Moment hierarchy for the mixed-spin (1/2, 1) Heisenberg model on a modulated simple cubic lattice, J = (−1, 0.6, 1, 0.3)

Spins 1/2 (A and C sites) and 1 (B sites) sit on an infinite simple cubic lattice with a periodic pattern of couplings. Its 3D cell has four sites (A, B1, B2, C), and B2(1,0,1) is B2 shifted by (1,0,1) cells. Each cell's twelve bonds form four symmetry classes:
class 1, J₁ = −1: A–B1, A–B2(1,0,1) (making three-site paths)
class 2, J₂ = 0.6: A–C, A–C(1,0,0), A–C(0,−1,0), A–C(1,−1,0) (making sheets)
class 3, J₃ = 1: B1–B2, B1–B2(1,0,0), B1–B2(0,−1,0), B1–B2(1,−1,0) (making sheets)
class 4, J₄ = 0.3: B1–C(0,−1,−1), B2–C (making three-site paths)
H = Σ J Sᵢ·Sⱼ counts each bond once, with ħ = 1. Bound the ground-state energy per site, e.

Bounds and proved ranges are rounded outwards (lower ends down, upper ends up). Gaps and percentages come from the printed numbers.

Let c₁, c₂, c₃, c₄ be the means of ⟨S·S⟩ over each class. Then e = −0.5 c₁ + 0.6 c₂ + c₃ + 0.15 c₄. Adding angular momenta shows −c₁ ≥ −1/2 on a bond, 4c₂ ≥ −3/2 on a four-arm star (A, C, C(1,0,0), C(0,−1,0), C(1,−1,0)), 4c₃ ≥ −5 on a four-arm star (B1, B2, B2(1,0,0), B2(0,−1,0), B2(1,−1,0)) and 4c₃ + c₄ ≥ −11/2 on a five-arm star (B1, C(0,−1,−1), B2, B2(1,0,0), B2(0,−1,0), B2(1,−1,0)). Multiplying by 0.5, 0.15, 0.1 and 0.15 and summing gives e ≥ −1.8000.

Any state bounds e from above. These repeat a unit along the given cell vectors, perhaps with commuting or disjoint gates on top, so that interval arithmetic can evaluate them on the infinite lattice.
optimized unit | repeated by | e ≤
eight unentangled spins | (1,1,2) (1,0,0) (0,1,0) | −1.325 + 10⁻⁶
eight spins with 24 commuting gates exp(−iθSᶻSᶻ), one a bond, in local axes | (1,1,2) (1,0,0) (0,1,0) | −1.4734
one 12-site and one 4-site cluster | (1,1,2) (1,1,0) (1,−1,0) | −1.4066
two 8-site clusters joined by two 4-site and four 2-site gates | (1,1,0) (1,−1,0) (0,1,2) | −1.4555

The matrix ⟨P†Q⟩ over any list of operators is positive semidefinite in every state. A ground state averaged over symmetries keeps its energy, so entries can be equated under translations and 16 point operations, and many vanish or coincide by spin symmetries and time reversal. Optimizing over the remaining entries, or moments, is a semidefinite program, whose dual certificate is verified in interval arithmetic. Lists are centred on A, B1 and C, with 1 included, and reach is the sum of an operator's sites' distances from the centre, in bonds. For example, with A, B1, C as sites 0 to 2, the matrix's real part, summed over components, includes
P \ Q | S₀ | S₁ | S₂ | iS₀×S₁ | iS₀×S₂
S₀ | 3/4 | c₁ | c₂ | −c₁ | −c₂
S₁ | c₁ | 2 | ⟨S₁·S₂⟩ | c₁ | 0
S₂ | c₂ | ⟨S₁·S₂⟩ | 3/4 | 0 | c₂
iS₀×S₁ | −c₁ | c₁ | 0 | 1 − (1/2)c₁ | (1/2)⟨S₁·S₂⟩
iS₀×S₂ | −c₂ | 0 | c₂ | (1/2)⟨S₁·S₂⟩ | 3/8 − (1/2)c₂

rung | operators added (how many at each centre) | moments | e ≥ | relative gap to −1.4734 | uncertified c₁, c₂, c₃, c₄ | seconds
1 | Sᵢ to reach 1 (7+7+7) | 15 | −2.8787 | 95% | 1.22, −0.75, −2.00, 1.22 | <0.1
2 | Sᵢ to reach 2 (25+25+25) | 52 | −2.8787 | 95% | 1.22, −0.75, −2.00, 1.22 | <0.1
3 | Sᵢ·Sⱼ on bonds to reach 3 (36+36+36) | 163 | −2.4162 | 64% | 0.39, −0.43, −1.99, 0.17 | 0.1
4 | Sᵢ×Sⱼ on bonds to reach 3 (36+36+36) | 368 | −1.5999 | 8.6% | 0.43, −0.33, −1.22, 0.27 | 0.3
5 | rank-2 SᵢSⱼ on bonds to reach 3 (36+36+36) | 368 | −1.5982 | 8.5% | 0.44, −0.33, −1.22, 0.27 | 0.3
6 | products of spins two steps apart to reach 2 (99+99+99) | 1200 | −1.5504 | 5.2% | 0.44, −0.33, −1.19, 0.41 | 2
7 | three-spin products to reach 2 (60+60+60) | 1240 | −1.5476 | 5.0% | 0.43, −0.33, −1.19, 0.39 | 3
8 | Sᵢ to reach 5 (231+231+231) | 4185 | −1.5240 | 3.4% | 0.42, −0.33, −1.18, 0.39 | 44
Rank 2 is the symmetric traceless part of the tensor product, and pairs two steps apart get all three products. Three-spin products live on connected triples, as Sᵢ(Sⱼ·Sₖ) and Sᵢ·(Sⱼ×Sₖ). The levels of a four-arm star require 4c₂ ≥ −1.5, but rungs 1, 2 and 3 have −3.00, −3.00 and −1.72. Rung 4 has −1.32.

Starting from rung 7's −1.5476, each group of operators is either dropped or extended by one shell, and the extensions' gains were used to choose rung 8:
operators | e ≥ if dropped | next reach (how many) | moments | e ≥ if extended
Sᵢ | −1.5900 | 3 (63+63+63) | 1531 | −1.5326
Sᵢ·Sⱼ on bonds | −1.5520 | 5 (114+114+114) | 1921 | −1.5469
Sᵢ×Sⱼ on bonds | −1.5727 | 5 (114+114+114) | 2565 | −1.5335
rank-2 SᵢSⱼ on bonds | −1.5476 | not run | – | –
products of spins two steps apart | −1.5659 | not run | – | –
three-spin products | −1.5504 | 3 (180+180+180) | 1877 | −1.5425
Dropping Sᵢ costs most, 0.0424 or 57% of that rung's gap. Of the extensions that were run, that of Sᵢ gains most, 0.015 or 20% of that rung's gap. Adding Sᵢ·Sⱼ on bonds gained 0.4625 at first, but only 0.0044 of that is lost by dropping them now.

Rung 8 raises the −1.8000 worked out above to −1.5240, with a separate certificate that isn't printed. So −1.5240 ≤ e ≤ −1.4734, which is 0.1484 to 0.1990 below the unentangled state's −1.325. Minimizing and maximizing a mean under rung 7 and e ≤ −1.4734 bounds it too.
symmetry-averaged mean | rung 8, uncertified | best trial state | proved range
c₁ | 0.423 | 0.443 | ≥ 0.119
c₂ | −0.326 | −0.311 | −0.355 to −0.059
c₃ | −1.176 | −1.132 | not run
c₄ | 0.395 | 0.443 | ≥ −0.392
S·S on A–B2 (2 steps) | −0.426 | not run | −0.555 to −0.026
S·S on A–A(1,0,0) (2 steps) | 0.231 | not run | ≥ −0.027
S·S on A–B1(1,0,0) (3 steps) | 0.420 | not run | ≥ 0.041
S·S on A–A(0,0,1) (3 steps) | −0.212 | not run | not run
S·S on A–B2(−1,0,0) (4 steps) | −0.423 | not run | not run

At other values of J₄, rung 7 and a state with commuting gates, its repeating unit and angles chosen afresh for each row, give these bounds, beside the rung's uncertified means:
J₄ | e ≥ | e ≤ | relative gap | c₁ | c₂ | c₃ | c₄ | S·S on A–B2
−0.3 | −1.6804 | −1.6089 | 4.4% | 0.46 | −0.33 | −1.19 | 0.46 | −0.48
−0.1 | −1.6351 | −1.5633 | 4.6% | 0.45 | −0.33 | −1.19 | 0.45 | −0.48
0.1 | −1.5905 | −1.5181 | 4.8% | 0.45 | −0.33 | −1.19 | 0.44 | −0.47
0.5 | −1.5331 | −1.4421 | 6.3% | 0.35 | −0.26 | −1.18 | −0.09 | −0.33
0.7 | −1.5543 | −1.4576 | 6.6% | 0.33 | −0.20 | −1.17 | −0.31 | −0.27
1.1 | −1.6401 | −1.5454 | 6.1% | 0.33 | −0.09 | −1.13 | −0.52 | −0.25